Ground state of 20 particles with the Yukawa repulsion exp(−r)/r in a 2D harmonic trap

20 identical classical particles move in 2 dimensions, each with the energy U = ρ²/2 at distance ρ from the centre. Each of the 190 pairs adds v = exp(−r)/r, with r the straight-line distance. Enclose the lowest energy E₀ over all configurations.

Bounds, including the cost of any other n, are rounded outwards (lower ones down, upper ones up). Gaps come from the printed bounds.

The tangent in r² at r = 2.01 gives v ≥ 0.16698 − 0.024833r² (rounded outwards). As Σ_pairs r² ≤ 20 Σρ², each particle is left with U − 0.49666ρ² ≥ 0, and E₀ ≥ 31.7. A regular 20-gon at ρ = 1.77 has the distances 0.554, 1.094, 1.607, 2.081, 2.503, 2.864, 3.154, 3.367, 3.496, 3.54. Unrounded, they give v = 1.038, 0.3061, 0.1247, 0.06000, 0.03269, 0.01992, 0.01353, 0.01025, 0.008668, 0.008196, with U = 1.56645, so E₀ ≤ 63.7.

The best of 600 numerical descents (one mirror line), with its particles grouped by ρ, and with distances and energies from the unrounded positions:
particles | ρ | azimuths φ (°) | nearest r | ΣU | Σv within
1 | 1×10⁻⁵ | – | 1.005 | 5×10⁻¹¹ | 0
7 | 1 to 1.02 | 26 77 128 180 232 283 334 | 0.87 to 0.88 | 3.573 | 4.731
12 | 1.92 to 2.01 | 0 30 60 90 120 150 180 210 240 270 300 330 | 0.99 to 1.02 | 23.114 | 5.612
Pairs between rows add 2.523 (1 with 2), 0.860 (1 with 3), 9.332 (2 with 3). The total, verified and rounded up, gives E₀ ≤ 49.746.

Let K(x, x′) = Σ_m K_m(ρ, ρ′) cos m(φ − φ′). If each K_m is a positive semidefinite form in a few functions of ρ, then Σ_ij K, with i = j included, is a sum of squares. Subtracting it and sharing the one-body terms among the pairs gives E₀ ≥ 190 min [v − 2K(x, x′) + W(x) + W(x′)] with W = [U − K(x, x)]/19. With functions adapted to the trial configuration above, a semidefinite program picks K at sampled positions, and the minimum is then bounded rigorously on small cells, and far out by the growth of U. Its dual, the relaxed optimum, is a pair distribution that no configuration need have. The table gives its (uncertified) particle count and mean ρ in zones cut midway between the rows above. Gaps are relative to 20a|v′(a)| = 14.8, with a = 0.997 the median nearest distance.
functions for m = 0, 1, … | relaxed optimum | lower bound | gap | seconds
3 2 1 1 1 | 0.69 at 0.19, 12.47 at 1.15, 6.84 at 1.98 | 41.48 | 56% | 5.5
4 3 2 2 1 1 1 | 1.08 at 0.07, 3.55 at 0.8, 15.37 at 1.72 | 46.61 | 21% | 6.1
6 4 4 3 3 2 2 1 1 1 | 1.05 at 0.17, 7.7 at 1.05, 11.25 at 1.97 | 49.322 | 2.9% | 8.8
7 6 5 5 4 4 4 3 3 2 2 2 1 1 1 | 1.43 at 0.27, 6.98 at 1.06, 11.59 at 1.98 | 49.685 | 0.41% | 11
10 8 8 7 7 6 6 5 5 4 4 4 3 3 2 2 2 2 1 1 1 | 1.03 at 0.04, 7.01 at 1.02, 11.96 at 1.96 | 49.711 | 0.24% | 14

A harmonic costs nothing on a thin ring where its own sum vanishes. On the trial's largest row, the unrounded angles give Σ_ij cos m(φ − φ′) = 7×10⁻⁹, 0.0003, 3×10⁻⁸, 9×10⁻⁸, 0.02, 0, 0.04, 1×10⁻⁷, 3×10⁻⁶, 0.01, 9×10⁻⁷, 143.76, 1×10⁻⁶, 0.02 for m = 1 to 14. Most of the best kernel's gap of 0.035 is lost in passing from sampled positions to whole cells.

The number n of particles with ρ < 0.5 is 1 in the trial and 1.03 in the best kernel's relaxed optimum. Once n is fixed, pairs with two, one or no particles there can have separate minima. For n = 1 a new kernel gives 19 × 0.261559 + 171 × 0.26169 ≥ 49.718. One more kernel is made for n = 0 and one for n = 2 to 20 together (67 s in all), and each n takes the best bound from any kernel, the earlier ones included:
n | E, at least
0 | 49.808
1 | 49.718
2 | 49.760
3 | 49.835
4 to 20 | 49.925
Every ground state thus has n = 1, and any other n costs at least 0.014 more. In all, 49.718 ≤ E₀ ≤ 49.746, a gap of 0.19% against the tangent's 122%.